A two-dimensional donor in a disc with a magnetic field and a Robin wall: Temple and Lehmann bounds

In effective atomic units, H = ½(−i∇ + A)² − 1/r acts in the 2D continuum region r < 1, with ∂ψ/∂r = −ψ at r = 1. The vector potential A_φ = 2r describes a uniform field B = 4. States go as e^(imφ). Enclose E, the second level with m = 0. Levels are counted within that sector.

Bounds, including intermediate ones, are rounded outwards (lower ones down, upper ones up). Gaps and percentages come from the printed numbers.

If E < ρ ≤ E₃, the third level, then (H − E)(H − ρ) ≥ 0. That gives Temple's E ≥ ⟨H⟩ − variance/(ρ − ⟨H⟩) whenever ⟨H⟩ < ρ. Here ½(m/r + A_φ)² = 2r². A polynomial with two nodes whose local energy Hψ/ψ is proved to exceed 21.6 shows that E₃ does too. Rounding down, take ρ = 21.

Put r = x and write the radial function as f(x). On 0 < x < 1,
  Hf = [−x f″ − f′ − (2 − 4x³)f]/(2x).
The measure is x dx, and f needs f′(1) = −f(1). In two dimensions ⟨H²⟩ diverges without the cusp f′(0) = −2f(0), so that is imposed too. The first three basis functions are
  f₁ = 1 − 2x + x²,  Hf₁ = −x + 2x² − 4x³ + 2x⁴
  f₂ = 4x² − 3x³,  Hf₂ = −8 + (19/2)x + 3x² + 8x⁴ − 6x⁵
  f₃ = 5x³ − 4x⁴,  Hf₃ = −(45/2)x + 27x² + 4x³ + 10x⁵ − 8x⁶
i, j | ⟨fᵢ, fⱼ⟩ | ⟨fᵢ, Hfⱼ⟩ | ⟨Hfᵢ, Hfⱼ⟩
1, 1 | 1/30 | −11/420 | 271/1260
1, 2 | 4/105 | −29/105 | −20263/27720
2, 2 | 61/168 | 349/420 | 45053/6160
1, 3 | 1/42 | −11/45 | −531/616
2, 3 | 53/168 | 12343/13860 | 6049297/720720
3, 3 | 101/360 | 2797/2772 | 2702347/240240

The 2×2 secular equation 3758ε² − 13841ε − 34590 = 0 has roots −1.7074 and 5.3906 (rounded up), so E ≤ 5.3906. Lehmann's vector, which maximizes the Temple bound, is near
  f = 7f₁ − 3f₂ = 7 − 14x − 5x² + 9x³,
  Hf = 24 − (71/2)x + 5x² − 28x³ − 10x⁴ + 18x⁵,
with ⟨H⟩ = 14948/2773 ≈ 5.3906 and variance 3.374. Subtracting 3.374/15.61 ≈ 0.2161 gives E ≥ 5.174.
The 3×3 secular equation ε³ − 26.14110ε² + 70.44186ε + 202.1547 ≈ 0 has roots −1.7115, 5.2183 and 22.635 (rounded up), so E ≤ 5.2183. Lehmann's vector is near
  f = 29f₁ − 20f₂ + 10f₃ = 29 − 58x − 51x² + 110x³ − 40x⁴,
  Hf = 160 − 444x + 268x² − 76x³ − 102x⁴ + 220x⁵ − 80x⁶,
with ⟨H⟩ = 294387/56392 ≈ 5.22037 and variance 0.04873. Subtracting 0.04873/15.78 ≈ 0.00309 gives E ≥ 5.21728.

More polynomials close the gap, which is given relative to Δ = E₃ − E ≈ 16.5:
functions | Ritz upper | Temple with Ritz's vector | Lehmann lower | gap/Δ | seconds
2 | 5.40 | 5.17 | 5.17 | 0.014 | 0.003
3 | 5.21830 | 5.21719 | 5.21738 | 5.6e-5 | 0.003
4 | 5.21829 | 5.21712 | 5.21758 | 4.3e-5 | 0.006
5 | 5.2180959 | 5.2180904 | 5.2180918 | 2.5e-7 | 0.007
7 | 5.2180954758 | 5.2180954631 | 5.2180954660 | 5.9e-10 | 0.01

At ρ = 21, raising the lower bound from 5.21738 to 5.2180954660 closes 78% of the 3-function gap.

Local-energy bounds on the same level with ∂ψ/∂r = −σψ at r = 1:
σ | lower | upper
0 | 3.999 | 4.001
1 | 5.218 | 5.219
10 | 9.340 | 9.341
∞ (ψ = 0) | 11.424 | 11.425